Weighted clusters for the mixed-field Ising antiferromagnet on the J₁–J₂ face-centred cubic lattice, J = (1, 1), g = 4, h = 2.5

Spins 1/2 with Pauli matrices X, Y, Z sit on the infinite J₁–J₂ face-centred cubic lattice. Its 3D cell has one site (A), and A(1,0,0) is A shifted by (1,0,0) cells. Each cell's nine bonds form two symmetry classes:
class 1, J₁ = 1: A–A(1,0,0), A–A(0,1,0), A–A(0,0,1), A–A(1,−1,0), A–A(1,0,1), A–A(0,1,1) (first neighbours, making a connected net)
class 2, J₂ = 1: A–A(1,1,1), A–A(1,−1,1), A–A(1,−1,−1) (second neighbours, making separate nets)
H = Σ J ZᵢZⱼ − h Σ Xᵢ − g Σ Zᵢ counts each bond once, with g = 4 and h = 2.5. Bound the ground-state energy per site, e.

Bounds are rounded outwards (lower ones down, upper ones up). Gaps and percentages come from the printed numbers.

Let z₁, z₂ be the means of ⟨ZZ⟩ over each class, x that of ⟨X⟩ over the sites and m that of ⟨Z⟩ over the sites. Then e = 6z₁ + 3z₂ − 2.5 x − 4m. A site's X term anticommutes with its half of its bonds plus its Z term, of norm 13. Their squares add, so e ≥ −√(2.5² + 13²) ≥ −13.2383.

Any state bounds e from above. These repeat a unit along the given cell vectors, perhaps with commuting or disjoint gates on top, so that interval arithmetic can evaluate them on the infinite lattice.
optimized unit | repeated by | e ≤
two unentangled spins | (1,0,0) (0,1,2) (0,1,0) | −3.6948
two spins with 18 commuting gates exp(−iθSᶻSᶻ), one a bond, in local axes | (1,0,0) (0,1,2) (0,1,0) | −3.7238
one 16-site cluster | (3,0,1) (1,−2,1) (0,2,2) | −3.7093
one 16-site cluster joined by four 4-site gates | (3,0,1) (1,−2,1) (0,2,2) | −3.7159

For Anderson's cluster bound, spread one cell's total couplings, 6 for z₁, 3 for z₂, −2.5 for x and −4 for m, over the matching terms in a cluster, to make an operator W. Averaged over its symmetry copies, ⟨W⟩ = e in the ground state, so e ≥ λ for its lowest eigenvalue λ. The weights can be tuned, and other terms added with weights that cancel over equivalent places, since neither changes that average. These are six of 50 clusters tried with tuned weights, each the best trade-off of bound and simplicity in its size range, except V, picked as a weaker contrast:
I, a 5-site simplex: A, A(1,0,0), A(0,0,−1), A(1,−1,0), A(0,−1,−1)
II, a 6-site simplex with one of its 38 neighbours: A, A(1,0,0), A(0,0,−1), A(1,−1,0), A(0,−1,−1), A(1,−1,−1), A(−1,−2,−2)
III, a tetrahedron with five of its 38 neighbours: A, A(1,0,0), A(0,−1,−1), A(1,−1,−1), A(−1,−2,−2), A(0,0,−1), A(1,−1,0), A(−1,−1,−1), A(0,−2,−2)
IV, a 6-site simplex with five of its 38 neighbours: A, A(1,0,0), A(0,0,−1), A(1,−1,0), A(0,−1,−1), A(1,−1,−1), A(−1,−2,−2), A(−1,−1,−1), A(0,−2,−1), A(−1,−1,−2), A(0,−2,−2)
V, a class-2 square with five of its 49 neighbours and two further sites: A, A(1,1,1), A(2,0,0), A(1,−1,−1), A(1,0,0), A(0,1,−1), A(2,−1,1), A(0,1,1), A(0,−1,−1), A(2,1,1), A(2,−1,−1)
VI, a 6-site simplex with six of its 38 neighbours and one further site: A, A(1,0,0), A(0,0,−1), A(1,−1,0), A(0,−1,−1), A(1,−1,−1), A(−1,−2,−2), A(2,1,1), A(−2,−3,−3), A(−1,−1,−1), A(0,−2,−1), A(−1,−1,−2), A(0,−2,−2)

The table has certified lower bounds on e, with the number of free weights in brackets. The gap is from a row's best bound to the best trial state's energy, relative to that energy's magnitude, 3.7238.
cluster | sites | bonds by class | equal weights | tuned weights | added pair terms | added three-site terms | gap | seconds
I | 5 | 8+2 | −4.6053 | −4.2724 (3) | −4.2009 (7) | −4.1864 (21) | 12% | 0.2
II | 7 | 12+4 | −4.5700 | −4.0444 (10) | −3.9924 (28) | −3.9895 (80) | 7.1% | 1
III | 9 | 16+7 | −4.3991 | −3.9817 (21) | −3.9321 (78) | not run | 5.6% | 7
IV | 11 | 24+10 | −4.1666 | −3.9559 (8) | −3.9242 (24) | −3.9182 (100) | 5.2% | 27
V | 11 | 12+10 | −5.3456 | −4.1056 (9) | −4.0573 (37) | −4.0403 (157) | 8.5% | 48
VI | 13 | 24+12 | −4.2131 | −3.9243 (11) | −3.8937 (43) | not run | 4.6% | 34
On VI, tuned weights close 59% of the gap from −4.2131 and added pair terms 6.3%. The 9 sites of III beat the 11 of V by 0.1082.

Number the sites of IV from 1 to 11. Each row's terms share its weight evenly.
for | terms | equal weight | mean in a ground state of that W | tuned weight
z₁ | 1–2, 2–3, 2–4, 2–6, 7–8, 7–9, 7–10, 7–11 | 2 | 0.091 | 1.81
z₁ | 1–3, 1–4, 3–6, 4–6, 8–9, 8–10, 9–11, 10–11 | 2 | −0.045 | 2.03
z₁ | 1–5, 3–5, 4–5, 5–6, 5–8, 5–9, 5–10, 5–11 | 2 | −0.141 | 2.16
z₂ | 1–6, 3–4, 8–11, 9–10 | 1.2 | −0.467 | 1.48
z₂ | 1–8, 3–10, 4–9, 6–11 | 1.2 | −0.555 | 0.93
z₂ | 2–5, 5–7 | 0.6 | −0.655 | 0.59
x | 1, 3, 4, 6, 8, 9, 10, 11 | −20/11 | 0.666 | −2.08
x | 2, 7 | −5/11 | 0.554 | −0.08
x | 5 | −5/22 | 0.601 | −0.34
m | 1, 3, 4, 6, 8, 9, 10, 11 | −32/11 | 0.154 | −3
m | 2, 7 | −8/11 | 0.794 | −0.45
m | 5 | −4/11 | −0.731 | −0.55
Equal weights let m be −0.731 on site 5 but 0.794 on the equivalent site 2. Tuning gives these two terms the weights −0.55 and −0.23, and both means become 0.142 in a mixture of the tuned W's lowest states. With these rounded weights, interval Cholesky factorization proves W ≥ −3.9560, so e ≥ −3.9560. The table's −3.9559 comes from a separate certificate, with the weights tuned to seven decimals.

That optimum still tells apart operators that the lattice makes equivalent. Added terms equalize the set below, the best of up to four tried, using two of the 16 further free weights.
added terms | mean beforehand | weight
Y₁Y₆, Y₃Y₄, Y₈Y₁₁, Y₉Y₁₀ | 0.315 | 0.449
Y₁Y₈, Y₄Y₉, Y₃Y₁₀, Y₆Y₁₁ | 0.238 | −0.568
Y₂Y₅, Y₅Y₇ | 0.314 | 0.119
The twelve earlier weights are now 1.813, 2.284, 1.903, 2.478, −0.044, 0.566, −2.087, −0.178, −0.235, −3.057, −0.46, −0.483. With this rounding, W ≥ −3.9283, so e ≥ −3.9283, a gain of 0.0277. The table's −3.9242 comes from a separate certificate, with all 24 free weights tuned to seven decimals.

The best lower bound is the table's entry for VI with added pair terms, whose certificate isn't printed. So −3.8937 ≤ e ≤ −3.7238, which is 0.0290 to 0.1989 below the unentangled state's −3.6948.
uncertified mean | optimum of cluster VI | best trial state | difference × coefficient in e
z₁ | −0.0144 | 0.0044 | 0.1128
z₂ | −0.5138 | −0.6721 | −0.4749
x | 0.6836 | 0.5206 | 0.4075
m | 0.1392 | 0.1081 | 0.1244
The last column adds up to 0.1698, which differs from cluster VI's gap of 0.1699 owing to rounding.

Retuning cluster IV, without added terms, at other values of h gives these bounds, beside its uncertified means:
h | e ≥ | z₁ | z₂ | x | m
1 | −3.1562 | −0.002 | −0.87 | 0.32 | 0.05
1.5 | −3.3554 | −0.01 | −0.74 | 0.48 | 0.10
2 | −3.6271 | −0.02 | −0.61 | 0.61 | 0.13
3 | −4.3253 | −0.03 | −0.42 | 0.77 | 0.15
3.5 | −4.7221 | −0.03 | −0.36 | 0.81 | 0.15
4.5 | −5.5674 | −0.03 | −0.28 | 0.87 | 0.15
Used as a trial state at another h, the original ground state has energy e + (−x)(h − 2.5), which can't be below that row's bound. Since e ≤ −3.7238, h = 4.5 gives x ≤ (−5.5674 + 3.7238)/(−2) ≤ 0.922 and h = 1 gives x ≥ (−3.1562 + 3.7238)/1.5 ≥ 0.378.